Delsarte–Yudin bounds for 48 particles on the sphere S³ with the softened repulsion 1/(r² + 0.2)²

N = 48 classical particles lie on the unit sphere in ℝ⁴, and r is the chord between two. The energy E sums 1/(r² + 0.2)² over all 1128 pairs, and E₀ is its minimum.

Bounds are rounded outwards (lower ones down, upper ones up). Gaps come from the printed bounds, and shares of the gap are rounded so that they add up.

With t = x·y = 1 − r²/2, a pair has f(t) = 1/(2.2 − 2t)². The zonal polynomials of S³ are P₁ = t, P₂ = (4t² − 1)/3, P₃ = 2t³ − t, P₄ = (16t⁴ − 12t² + 1)/5, P₅ = (16t⁵ − 16t³ + 3t)/3, P₆ = (64t⁶ − 80t⁴ + 24t² − 1)/7, P₇ = 16t⁷ − 24t⁵ + 10t³ − t, … By the addition theorem, each structure factor S_k = 1 + (1/24) Σ_pairs P_k(t) is a sum of squares. For h = Σ c_k P_k,
E = 1152 c₀ − 24 h(1) + Σ_pairs (f − h) + 24 Σ_(k≥1) c_k S_k,
so E₀ ≥ 1152 c₀ − 24 h(1) if h ≤ f and c₁, c₂, … ≥ 0.

Where should h touch f? The uniform moments are ⟨t^j⟩ = 0, 1/4, 0, 1/8, 0, 5/64, 0, 7/128, … If S₁ to S_m vanished, a particle's 47 partners would have Σ t^j = 48⟨t^j⟩ − 1 = −1, 11, −1, 5, −1, 11/4, −1, 13/8, … up to j = m. Rule m, the Gauss or Radau quadrature for these sums, puts w partners at each root t of a polynomial. As f's derivatives are nonnegative, its Hermite interpolant there is an h ≤ f. Each has c_k ≥ 0, and proves E₀ ≥ 24 Σ w f. The last column is the rule's own 1 + Σ w P_(m+1)(t), which no real configuration can make negative. All entries are calculated from the unrounded t and w.
m | polynomial | t (w) | f(t) | lower bound | S_(m+1)
1 | 47t + 1 | −0.021 (47) | 0.1988 | 224 | −15
2 | (t + 1)(23t − 5) | −1 (9.21), 5/23 (37.79) | 0.05669, 0.3209 | 303 | −16
3 | 43t² + 3t − 10 | −0.518 (22.84), 0.449 (24.16) | 0.09545, 0.5892 | 393.9 | −7.6
4 | (t + 1)(30t² − 7t − 5) | −1 (3.19), −0.308 (25.35), 0.541 (18.46) | 0.05669, 0.1261, 0.8008 | 435.9 | −7.5
5 | 34t³ + 6t² − 15t − 1 | −0.727 (10.85), −0.066 (22.57), 0.617 (13.58) | 0.07486, 0.1840, 1.069 | 467.7 | −3.6
6 | (t + 1)(56t³ − 6t² − 21t + 1) | −1 (1.35), −0.585 (13.87), 0.047 (20.13), 0.645 (11.65) | 0.05669, 0.08800, 0.2256, 1.209 | 478.25 | −2.1
7 | 72t⁴ + 40t³ − 39t² − 15t + 2 | −0.860 (4.34), −0.459 (13.81), 0.107 (17.98), 0.656 (10.88) | 0.06507, 0.1029, 0.2537, 1.268 | 481.29 | 2.1
At m = 8, the rule has a root outside (−1, 1). Rule 7 has S₉ = 5.9, S₁₀ = −0.61, S₁₁ = −2.1, S₁₂ = 1.7, S₁₃ = 0.72.

For an explicit h of degree 6, round the nodes to −1, −0.6, −0.6, 0.05, 0.05, 0.65, 0.65 (doubled where h is tangent). Calculated unrounded and shown to 5 decimals, f's divided differences are
order 0: 0.05669, 0.08651, 0.08651, 0.22676, 0.22676, 1.23457, 1.23457
order 1: 0.07454, 0.10177, 0.21577, 0.43192, 1.67968, 5.48697
order 2: 0.06808, 0.17539, 0.33253, 2.07961, 6.34547
order 3: 0.1022, 0.24176, 1.39766, 7.10977
order 4: 0.13292, 0.92472, 4.56969
order 5: 0.47988, 2.91598
order 6: 1.47642
h = 0.05669 + 0.07454(t + 1) + 0.06808(t + 1)(t + 0.6) + 0.1022(t + 1)(t + 0.6)² + 0.13292(t + 1)(t + 0.6)²(t − 0.05) + 0.47988(t + 1)(t + 0.6)²(t − 0.05)² + 1.47642(t + 1)(t + 0.6)²(t − 0.05)²(t − 0.65)
= 0.20604 + 0.39711t + 0.33774t² + 0.05316t³ + 1.10745t⁴ + 2.62069t⁵ + 1.47642t⁶
= 0.54425 + 1.24265 P₁ + 1.49911 P₂ + 1.33692 P₃ + 0.9228 P₄ + 0.49138 P₅ + 0.16148 P₆.
Here f − h = (t + 1)(t + 0.6)²(t − 0.05)²(t − 0.65)² f⁽⁷⁾(ξ)/5040 ≥ 0, h(1) = 6.1986 and E₀ ≥ 478.2.

Rule 7 violates S₁₀ ≥ 0. Linear programs go further, with h ≤ f proved in interval arithmetic.
degree | k > 7 held at S_k ≈ 0 | nearest shells t (w) with w ≥ 0.01, uncertified | lower bound | next S_k ≤ −0.002 (k ≤ 24) | seconds
10 | 10 | −0.451 (13.64), 0.109 (17.87), 0.656 (10.86) | 481.34 | S₁₁ = −2.6 | 0.04
11 | 10, 11 | −0.245 (7.32), 0.138 (15.82), 0.658 (10.67) | 481.77 | S₁₂ = −0.87 | 0.04
12 | 10, 11, 12 | −0.163 (7.41), 0.154 (14.38), 0.659 (10.6) | 481.91 | S₁₃ = −0.62 | 0.04
13 | 10, 11, 12, 13 | −0.111 (7.68), 0.165 (13.24), 0.66 (10.56) | 481.97 | S₁₉ = −0.24 | 0.04
24 | 10, 11, 12, 13, 19, 20 | −0.106 (7.63), 0.166 (13.15), 0.66 (10.56) | 481.97 | – | 0.08

The best of 1000 numerical descents has, numerically, the same distances around every particle. Its pairs lie at t = −1 (×24), −0.707 (×48), −0.683 (×96), −0.612 (×96), −0.354 (×96), −0.183 (×96), 0 (×240), 0.183 (×96), 0.354 (×96), 0.612 (×96), 0.683 (×96), 0.707 (×48), where f = 0.05669, 0.07655, 0.07864, 0.08526, 0.1183, 0.1519, 0.2066, 0.2973, 0.4487, 1.051, 1.438, 1.620 (at the unrounded t). Its verified energy gives 481.97 ≤ E₀ ≤ 484.61. Random positions average 789.8, so the correlation energy (the amount that the upper bound saves) is 305.2. Relative to the correlation energy, the gap is 85% at degree 1, 60% at 2, 30% at 3, 16% at 4, 5.5% at 5, 2.1% at 6, 1.1% at 7, 1.1% at 10, 0.93% at 11, 0.88% at 12, 0.87% at 13 and 0.87% at 24.

Of the remaining gap of 2.64, Σ (f − h) supplies 57.3% (all shares are uncertified, and from unrounded values). Here the trial's pairs are assigned to the relaxed optimum's nearest shell in t:
r | partners, relaxed | partners, trial | share of gap
0.825 | 10.6 | 10 | 40.2%
1.291 | 13.1 | 8 | 13.7%
1.487 | 7.63 | 14 | 0.8%
1.716 | 6.37 | 4 | 0.1%
1.759 | 5.10 | 4 | under 0.1%
1.886 | 2.17 | 6 | 0.1%
1.957 | 2.03 | 1 | 2.4%
The S_k supply 42.7%, with under 0.1% from those that the next table leaves out. Forbidding P_k at degree 24 adds the last column to the relative gap. A 0 means zero within the solvers' tolerance.
k | c_k | relaxed S_k | trial S_k | share of gap | loss
1 | 1.29 | 0 | 0 | 0% | 126%
2 | 1.59 | 0 | 0 | 0% | 76%
5 | 0.627 | 0 | 0 | 0% | 13%
6 | 0.278 | 0 | 0 | 0% | 4.0%
7 | 0.0747 | 0 | 0 | 0% | 0.83%
8 | 0 | 2.8 | 4.7 | 0% | 0
9 | 0 | 4.0 | 0 | 0% | 0
10 | 0.0167 | 0 | 2.2 | 33.2% | 0.052%
12 | 0.0143 | 0 | 0.69 | 9.0% | 0.056%
20 | 0.000283 | 0 | 1.7 | 0.5% | 0.00036%

No slack term can exceed the gap, so a ground state has every r ≥ 0.41 (by interval bounds on the last f − h; the trial's least is 0.765) and S₁ ≤ 2.64/(24c₁) ≤ 0.086, or |Σx| ≤ 2.1.